An acceptor in a spherical valence band under uniaxial strain

The Luttinger parameters are γ₁ = 1 and γ₂ = γ₃ = 0.4. With spin-3/2 matrices J, in effective atomic units, H = p² − 0.4(p·J)² − J_z² − 1/r. Enclose E, the lowest level with F_z = L_z + J_z = 1/2 and even parity, in the 3D continuum.

Bounds are rounded outwards (lower ones down, upper ones up), and each ε up to which W ≥ 0 is proved is rounded down. Gaps and percentages come from the printed numbers.

The bands' inverse masses are 0.2 and 1.8. At p = 0 the states J_z = 3/2, 1/2, −1/2, −3/2 have energies −2.25, −0.25, −0.25 and −2.25, so the lowest edge is E₀ = −2.25. The kinetic energy is ½p·Gp for a 12×12 matrix G, whose symmetric choice has eigenvalues −0.6 (×4), 1.4 (×6) and 3 (×2). The momenta commute, so 0.8iε_abc J_c can be added to G_ab for free, which makes them 0.2 (×10) and 5 (×2).

The kinetic energy is at least 0.1p², and the sector's lowest Coulomb level has n = 1, so E ≥ −1/(2·0.2·1²) − 2.25 ≥ −4.7500. From above, the trial function e^(−λr) with nℓ, m, spin = 1s, 0, 1/2 has ⟨H⟩ = 0.5λ² − λ − 0.25, and λ = 1 gives E ≤ −0.75.

To prove E ≥ ε, show that H − ε has no negative eigenvalue. For a share t of the kinetic energy, write H − ε = [t(p² + λ²)/2 − 1/r] + W. The bracket is diagonal in the Sturmians, which are Coulomb functions with the common exponent λ and ⟨1/r⟩ = 1. Its entries are tλn − 1, with n = radial nodes + ℓ + 1, so only the first few are negative. W is a sum of squares ‖Xψ‖². Projecting each Xψ on a few Sturmians can only lower it, and leaves a finite matrix (Bazley–Fox).

Take t = 0.19, λ = 3.9 and ε = −3.695, so that W = ½p·(G − 0.19)p + diag(0.00005, 2.00005, 2.00005, 0.00005). Drop the last term, which is positive. Let c₁ to c₇ be ψ's coefficients on (nℓ, m, spin) = (1s, 0, 1/2), (2s, 0, 1/2), (3s, 0, 1/2), (3d, 2, −3/2), (3d, 1, −1/2), (3d, 0, 1/2), (3d, −1, 3/2). The bracket is nonnegative on all others, and on these it gives
  −0.259c₁² + 0.482c₂² + 1.223c₃² + 1.223c₄² + 1.223c₅² + 1.223c₆² + 1.223c₇².
Projected on n ≤ 2, the term in p·(G − t)p adds
  1.185(c₁ − (√3/3)c₃ + 1.140c₄ − (80√6/243)c₆ + 1.140c₇)²
  + 3.159(c₄ − 0.8554c₅ + 0.6941c₆ − 0.4878c₇)²
  + 0.04821(c₅ − 0.7279c₆ + 0.6855c₇)²
  + 0.04169(c₆ − 0.5562c₇)²
  + 0.03168(c₇)².
The sum has the diagonal 0.926, 0.482, 1.62, 5.92, 3.58, 3.58, 3.58. Eliminating c₇ down to c₁ gives the pivots 3.58, 2.22, 2.55, 3.53, 1.32, 0.482, 0.016. With no negative pivots, E ≥ −3.695.

Now every square is projected on n ≤ N + 1 and ℓ ≤ max ℓ + 1. The upper bound is Rayleigh–Ritz's on n ≤ N, with its own λ, and both are checked in interval arithmetic.
N | max ℓ | functions | λ | t | lower | upper | gap/binding | seconds, given λ
1 | 0 | 1 | 2.6 | 0.194 | −2.94 | −0.7 | 20 | 0.1
2 | 1 | 2 | 2.1 | 0.198 | −2.72 | −0.7 | 18 | 0.1
3 | 2 | 7 | 2.1 | 0.18 | −2.65 | −2.314 | 3.0 | 0.1
5 | 4 | 21 | 1.5 | 0.196 | −2.48 | −2.329 | 1.3 | 0.2
7 | 5 | 39 | 1.5 | 0.17 | −2.442 | −2.335 | 0.95 | 0.2
10 | 6 | 82 | 1.2 | 0.19 | −2.390 | −2.3557 | 0.31 | 0.2
14 | 7 | 134 | 1.2 | 0.17 | −2.376 | −2.3595 | 0.15 | 0.3
20 | 8 | 260 | 1 | 0.198 | −2.3664 | −2.3618 | 0.041 | 0.7
28 | 10 | 468 | 1 | 0.198 | −2.3637 | −2.36214 | 0.014 | 2
34 | 12 | 682 | 1 | 0.198 | −2.36302 | −2.36219 | 0.0074 | 4
The binding energy obeys 0.11219 ≤ E₀ − E ≤ 0.11302, and relative gaps use its lower end. The earlier lower bounds fall short of the best upper one by 2130% (heaviest mass) and 1190% (the worked projection).

Keeping only the lowest angular momenta, at N = 20 and the same λ, with t searched afresh:
max ℓ | its weight in ψ at N = 34 (uncertified) | lower | upper
0 | 0.1679 | none found | −0.750
2 | 0.6434 | none found | −2.317
4 | 0.1590 | −2.3714 | −2.352
6 | 0.0258 | −2.3671 | −2.3606

At N = 20 and λ = 1, a small t leaves more Sturmians with tλn < 1, and a large t makes W ≥ 0 fail sooner:
t | 1/(tλ) | W ≥ 0 is proved up to ε = | lower
0.02 | 50.0 | −2.2600 | none found
0.05 | 20.0 | −2.2750 | none found
0.1 | 10.0 | −2.3000 | −2.425
0.19 | 5.26 | −2.3450 | −2.3672
0.198 | 5.05 | −2.3490 | −2.3664

The best Ritz function's moments (uncertified), with the first trial's in brackets, are ⟨1/r⟩ ≈ 0.922 (1.00), ⟨r⟩ ≈ 2.93 (1.50), ⟨p²⟩ ≈ 4.17 (1.00), ⟨J_z⟩ ≈ 1.13 (0.500) and ⟨J_z²⟩ ≈ 1.90 (0.250).

Other levels, bounded the same way:
sector | level | lower | upper | level − E ≥ | ≤
F_z = 3/2, even | 1 | −3.23409 | −3.23391 | −0.87190 | −0.87089
F_z = 3/2, odd | 1 | −2.57521 | −2.57520 | −0.21302 | −0.21218
F_z = 1/2, odd | 1 | −2.38726 | −2.38724 | −0.02507 | −0.02422

Varying the coefficient of J_z²:
coefficient of J_z² | E₀ | binding at least | at most
0 | 0 | 1.29008 | 1.29028
−0.5 | −1.125 | 0.58728 | 0.58774
−1 | −2.25 | 0.11219 | 0.11302
−2 | −4.5 | 0.08067 | 0.08074
−4 | −9 | 0.07847 | 0.07854